Where Temple's bound loses for ¹Ag, ³B₃u and ¹B₃u in He₃H₂⁶⁺ (centred square, R = 0.8 bohr)

Two electrons move in the continuum around fixed nuclei: He(2), H(1), He(3) and H(2) go round a square, at a distance R from He(1) at its centre, where R = 0.8. In atomic units Ĥ = h₁ + h₂ + 1/r₁₂, with h = −∇²/2 − 2/r_He(1) − 2/r_He(2) − 1/r_H(1) − 2/r_He(3) − 1/r_H(2). Energies omit the nuclear repulsion, 2·2/0.8 + 2·4/0.8 + 4·2/1.1314 + 1/1.6 + 4/1.6 ≈ 25.196. The point group is D2h, with He(1) at (0, 0, 0), He(2) at (0.80, 0, 0) and H(1) at (0, 0.80, 0) and the others placed by symmetry. In each of the sectors ¹Ag (totally symmetric), ³B₃u (transforming like x) and ¹B₃u, the levels are E₀ ≤ E₁ ≤ …, with each multiplet counted once. How is a trial function's residual spread over kinetic energy, and what does weighting it gain?

Bounds are rounded outwards (lower ones and ρ down, upper ones up), and gaps and percentages come from the printed numbers. Gaps, w and w·m are rounded up, and shares of ‖r‖² down.

Certified lower bounds on the levels of h include −9.262 (1ag), −6.798 (1b₃u), −4.763 (2ag) and −3.037 (2b₃u). Their sums bound the levels of Ĥ, as the repulsion is positive. Bazley's projection, 1/r₁₂ ≥ (Q r₁₂ Q)⁻¹ with Q spanned by the pairs of 42 orbitals, restores part of it:

sector | some low configurations without repulsion | Bazley's E₀ ≥ | Bazley's E₁ ≥
¹Ag | (1ag)² −18.524, 1ag 2ag −14.025, (1b₃u)² −13.596 | −17.142 | −13.051
³B₃u | 1ag 1b₃u −16.060, 1ag 2b₃u −12.299, 1b₃u 2ag −11.561 | −15.177 | −11.742
¹B₃u | 1ag 1b₃u −16.060, 1ag 2b₃u −12.299, 1b₃u 2ag −11.561 | −14.772 | −11.702

For a normalized ψ of K symmetrized correlated Gaussians, λ = ⟨Ĥ⟩ is an upper bound and r = (Ĥ − λ)ψ is the residual. If λ < ρ ≤ E₁, then (Ĥ − E₀)(Ĥ − ρ) ≥ 0, which gives Temple's E₀ ≥ λ − ‖r‖²/(ρ − λ). Even with half its kinetic energy, h is certified to stay above −11.8. So with T the electrons' kinetic energy and any s > 0, Ĥ + c ≥ (T + s)/2 for c = 23.6 + s/2. Dividing the product by Ĥ + c discounts the residual's short wavelengths, and gives the weighted bound E₀ ≥ λ − μ(ρ + c)/(ρ − λ) for a certified μ ≥ 2⟨r|(T + s)⁻¹|r⟩. Both norms are rounded up far enough to cover the rounding of λ.

Both norms come from m(t) = ⟨r|exp(−tT)|r⟩, in which kinetic energies above about 1/t are damped: ‖r‖² = m(0), and μ must be at least 2∫exp(−st)m(t)dt over t > 0. That integrand is convex, so trapezoids overestimate it, and any μ ≥ Σ w·m will do. The weight w is exp(−st) times the lengths of the intervals beside t, with 2/s for the unbounded one. Each sector's first table has m for several bases, and that sum for the largest, all rounded up. Its second compares some smaller bases' gaps with their error, estimated by the height δ of their λ above the best one.

¹Ag has ρ = −13.051, s = 5 and c = 26.1:

t | m, K = 8 | m, K = 32 | m, K = 128 | w | w·m
0 | 7.07 | 2.24 | 0.424 | 5.00×10⁻⁶ | 2.12×10⁻⁶
5×10⁻⁶ | not computed | not computed | 0.0627 | 2.00×10⁻⁵ | 1.26×10⁻⁶
2×10⁻⁵ | not computed | not computed | 0.0231 | 9.50×10⁻⁵ | 2.20×10⁻⁶
0.0001 | not computed | 0.478 | 0.00731 | 0.000480 | 3.51×10⁻⁶
0.0005 | 2.75 | 0.164 | 0.00233 | 0.00190 | 4.43×10⁻⁶
0.002 | 1.33 | 0.0657 | 0.000787 | 0.00941 | 7.41×10⁻⁶
0.01 | 0.440 | 0.0167 | 0.000193 | 0.0457 | 8.83×10⁻⁶
0.05 | 0.0983 | 0.00243 | 2.36×10⁻⁵ | 0.148 | 3.50×10⁻⁶
0.2 | 0.0104 | 0.000260 | 2.01×10⁻⁶ | 0.203 | 4.09×10⁻⁷

The sum is at most 3.37×10⁻⁵. With μ = 3.39×10⁻⁵ and λ = −17.070080 the gap is 3.39×10⁻⁵·13.049/4.019080 ≤ 0.000111, against Temple's 0.424/4.019080 ≤ 0.106. So E₀ ∈ [−17.070191, −17.070080].

K | λ | δ | ‖r‖² | μ | Temple gap/δ | weighted gap/δ
2 | −16.819 | 0.251 | 15.8 | 0.453 | 17 | 6.3
4 | −16.986 | 0.0841 | 11.4 | 0.178 | 34 | 7.0
8 | −17.040 | 0.0301 | 7.07 | 0.0582 | 59 | 6.3
16 | −17.0641 | 0.00598 | 4.26 | 0.0145 | 178 | 7.9
32 | −17.06910 | 0.000980 | 2.24 | 0.00257 | 569 | 8.5

³B₃u has ρ = −11.742, s = 5 and c = 26.1:

t | m, K = 8 | m, K = 32 | m, K = 128 | w | w·m
0 | 7.95 | 2.03 | 0.305 | 5.00×10⁻⁶ | 1.53×10⁻⁶
5×10⁻⁶ | not computed | not computed | 0.0329 | 2.00×10⁻⁵ | 6.58×10⁻⁷
2×10⁻⁵ | not computed | not computed | 0.0131 | 9.50×10⁻⁵ | 1.25×10⁻⁶
0.0001 | not computed | 0.353 | 0.00462 | 0.000480 | 2.22×10⁻⁶
0.0005 | 3.24 | 0.126 | 0.00169 | 0.00190 | 3.22×10⁻⁶
0.002 | 1.34 | 0.0503 | 0.000598 | 0.00941 | 5.63×10⁻⁶
0.01 | 0.380 | 0.0135 | 0.000139 | 0.0457 | 6.36×10⁻⁶
0.05 | 0.0842 | 0.00200 | 1.77×10⁻⁵ | 0.148 | 2.62×10⁻⁶
0.2 | 0.00983 | 0.000180 | 1.27×10⁻⁶ | 0.203 | 2.58×10⁻⁷

The sum is at most 2.38×10⁻⁵. With μ = 2.38×10⁻⁵ and λ = −15.1624821 the gap is 2.38×10⁻⁵·14.358/3.4204821 ≤ 0.0001000, against Temple's 0.305/3.4204821 ≤ 0.0892. So E₀ ∈ [−15.1625821, −15.1624821].

K | λ | δ | ‖r‖² | μ | Temple gap/δ | weighted gap/δ
2 | −14.889 | 0.273 | 15.8 | 0.469 | 18 | 7.8
4 | −15.084 | 0.0785 | 11.2 | 0.158 | 43 | 8.6
8 | −15.136 | 0.0265 | 7.95 | 0.0548 | 88 | 8.7
16 | −15.1575 | 0.00498 | 3.87 | 0.0113 | 228 | 9.5
32 | −15.16167 | 0.000812 | 2.03 | 0.00204 | 731 | 11

¹B₃u has ρ = −11.702, s = 5 and c = 26.1:

t | m, K = 8 | m, K = 32 | m, K = 128 | w | w·m
0 | 7.55 | 2.24 | 0.362 | 5.00×10⁻⁶ | 1.81×10⁻⁶
5×10⁻⁶ | not computed | not computed | 0.0465 | 2.00×10⁻⁵ | 9.30×10⁻⁷
2×10⁻⁵ | not computed | not computed | 0.0201 | 9.50×10⁻⁵ | 1.91×10⁻⁶
0.0001 | not computed | 0.496 | 0.00670 | 0.000480 | 3.22×10⁻⁶
0.0005 | 3.08 | 0.178 | 0.00222 | 0.00190 | 4.22×10⁻⁶
0.002 | 1.47 | 0.0716 | 0.000755 | 0.00941 | 7.11×10⁻⁶
0.01 | 0.550 | 0.0204 | 0.000214 | 0.0457 | 9.78×10⁻⁶
0.05 | 0.115 | 0.00309 | 3.08×10⁻⁵ | 0.148 | 4.56×10⁻⁶
0.2 | 0.0117 | 0.000245 | 2.58×10⁻⁶ | 0.203 | 5.24×10⁻⁷

The sum is at most 3.41×10⁻⁵. With μ = 3.41×10⁻⁵ and λ = −14.697909 the gap is 3.41×10⁻⁵·14.398/2.995909 ≤ 0.000164, against Temple's 0.362/2.995909 ≤ 0.121. So E₀ ∈ [−14.698073, −14.697909].

K | λ | δ | ‖r‖² | μ | Temple gap/δ | weighted gap/δ
2 | −14.386 | 0.312 | 16.2 | 0.529 | 19 | 9.1
4 | −14.599 | 0.0989 | 12.0 | 0.194 | 42 | 9.7
8 | −14.664 | 0.0339 | 7.55 | 0.0681 | 75 | 9.8
16 | −14.6897 | 0.00821 | 5.05 | 0.0190 | 206 | 11
32 | −14.6967 | 0.00121 | 2.24 | 0.00292 | 618 | 12

At most 2.72 m(t) of ‖r‖² can lie at kinetic energies T < 1/t, so the rest lies higher. That share is shown for the largest basis, using a lower bound on its ‖r‖². The table also gives the factors by which the error and the two norms fall as K grows, and the enclosure's width relative to the ionization energy (the ion's ground energy, from a separate trial function, less this level's upper bound: −9.260 + 17.070 = 7.810 for ¹Ag, −9.260 + 15.162 = 5.902 for ³B₃u, −9.260 + 14.697 = 5.437 for ¹B₃u).

sector | share of ‖r‖² | K | δ falls by | μ by | ‖r‖² by | width | seconds for the largest basis
¹Ag | 1 − 2.72·0.0231/0.423 ≥ 85% at T > 50000 | 8 → 32 | 31 | 23 | 3.2 | 0.0014% | 62
³B₃u | 1 − 2.72·0.0329/0.304 ≥ 70% at T > 200000 | 8 → 32 | 33 | 27 | 3.9 | 0.0017% | 62
¹B₃u | 1 − 2.72·0.0201/0.360 ≥ 84% at T > 50000 | 8 → 32 | 28 | 23 | 3.4 | 0.0030% | 63